Hydrogen in a spherical cavity: hypervirial bounds

In atomic units, H = −½∇² − 1/r acts in the 3D continuum region r < 4, with ψ = 0 at r = 4. Use moments of the density to locate E, the second level with ℓ = 2, and its force on the wall at r = R = 4, meaning −∂E/∂R at fixed potential. Levels are counted within that sector.

Bounds, including intermediate ones, are rounded outwards (lower ones down, upper ones up). Gaps come from the printed numbers.

With r = 4x and e = 32E, u = r × (radial function) obeys −u″ + Qu = eu, where Q = 6/x² − 8/x. Let ∫u² dx = 1 and w = u′(1)². For g(0) = 0, the commutator with g∂ + ∂g gives ⟨Dg⟩ = g(1)w, where Dg = ½g‴ + 2(e − Q)g′ − Q′g. So
  g = x: w = 2e + 8⟨1/x⟩
  g = x²: w = 4e⟨x⟩ − 12⟨1/x⟩ + 24
  g = x³: w = 6e⟨x²⟩ − 21 + 40⟨x⟩
  g = x⁴: w = 8e⟨x³⟩ − 24⟨x⟩ + 56⟨x²⟩
  g = x⁵: w = 10e⟨x⁴⟩ − 18⟨x²⟩ + 72⟨x³⟩
  g = x⁶: w = 12e⟨x⁵⟩ + 88⟨x⁴⟩
  g = x⁷: w = 14e⟨x⁶⟩ + 33⟨x⁴⟩ + 104⟨x⁵⟩
  g = x⁸: w = 16e⟨x⁷⟩ + 84⟨x⁵⟩ + 120⟨x⁶⟩
If Dg > 0 inside and g(1) ≤ 0, the two sides have opposite signs, so no level has that e. Dg is linear in e, so checking two energies excludes all between. The windows below are placed knowing the levels, from local-energy bounds.

g = x − 16x² + 125x³ − 523x⁴ + 1162x⁵ − 1373x⁶ + 816x⁷ − 192x⁸ has g(1) = 0 and
  x·Dg = e(2x − 64x² + 750x³ − 4184x⁴ + 11620x⁵ − 16476x⁶ + 11424x⁷ − 3072x⁸) + 200 − 3009x + 17552x² − 50204x³ + 83664x⁴ − 93896x⁵ + 68736x⁶ − 23040x⁷.
At e = 31 that is 200 − 2947x + 15568x² − 26954x³ − 46040x⁴ + 266324x⁵ − 442020x⁶ + 331104x⁷ − 95232x⁸, which stays above 1.1 on 0 < x < 1, coming closest near x = 0.74.
At e = 41 that is 200 − 2927x + 14928x² − 19454x³ − 87880x⁴ + 382524x⁵ − 606780x⁶ + 445344x⁷ − 125952x⁸, which stays above 1.4 on 0 < x < 1, coming closest near x = 0.42.
This excludes 31 ≤ e ≤ 41.

g = 3x − 46x² + 308x³ − 1038x⁴ + 1566x⁵ − 3347x⁷ + 4661x⁸ − 2699x⁹ + 592x¹⁰ has g(1) = 0 and
  x·Dg = e(6x − 184x² + 1848x³ − 8304x⁴ + 15660x⁵ − 46858x⁷ + 74576x⁸ − 48582x⁹ + 11840x¹⁰) + 576 − 7572x + 37232x² − 86316x³ + 112752x⁴ − 110451x⁵ + 43436x⁶ + 138276x⁷ − 217880x⁸ + 89984x⁹.
At e = 45 that is 576 − 7302x + 28952x² − 3156x³ − 260928x⁴ + 594249x⁵ + 43436x⁶ − 1970334x⁷ + 3138040x⁸ − 2096206x⁹ + 532800x¹⁰, which stays above 0.36 on 0 < x < 1, coming closest near x = 0.50.
At e = 52 that is 576 − 7260x + 27664x² + 9780x³ − 319056x⁴ + 703869x⁵ + 43436x⁶ − 2298340x⁷ + 3660072x⁸ − 2436280x⁹ + 615680x¹⁰, which stays above 0.23 on 0 < x < 1, coming closest near x = 0.44.
This excludes 45 ≤ e ≤ 52.

Local-energy bounds show that the second level is the only one between e = 52 and 100, with the next Δ ≈ 66.9 higher. For each degree of g, linear programs extend chains of excluded windows inwards from those two values until the steps become small, each aimed part of the way to the known level and checked exactly. On what is left, any g with g(1) = 1 puts w between the extremes of Dg.
degree | new windows | e ≥ | e ≤ | gap/Δ | w ≥ | w ≤ | seconds
4 | 0 | 52 | 100 | 0.72 | – | – | 0.03
6 | 0 | 52 | 100 | 0.72 | – | – | 0.05
8 | 0 | 52 | 100 | 0.72 | – | – | 0.08
10 | 4 | 60 | 100 | 0.60 | – | – | 0.2
12 | 15 | 64.9 | 68.9 | 0.060 | 146.5 | 154.5 | 0.6
14 | 11 | 65.98 | 66.43 | 0.0067 | 148.72 | 149.62 | 0.6
16 | 11 | 66.173 | 66.210 | 5.5e-4 | 149.115 | 149.187 | 0.7
The best of these give 2.0679 ≤ E ≤ 2.0691, and the force w/(2R³) = w/128 lies between 1.16496 and 1.16553.

The eigenfunction has e ≈ 66.2, ⟨1/x⟩ ≈ 2.096, ⟨x⟩ ≈ 0.5677 and ⟨x²⟩ ≈ 0.3713 (uncertified), so the first relation reads w ≈ 132.4 + 16.8 ≈ 149.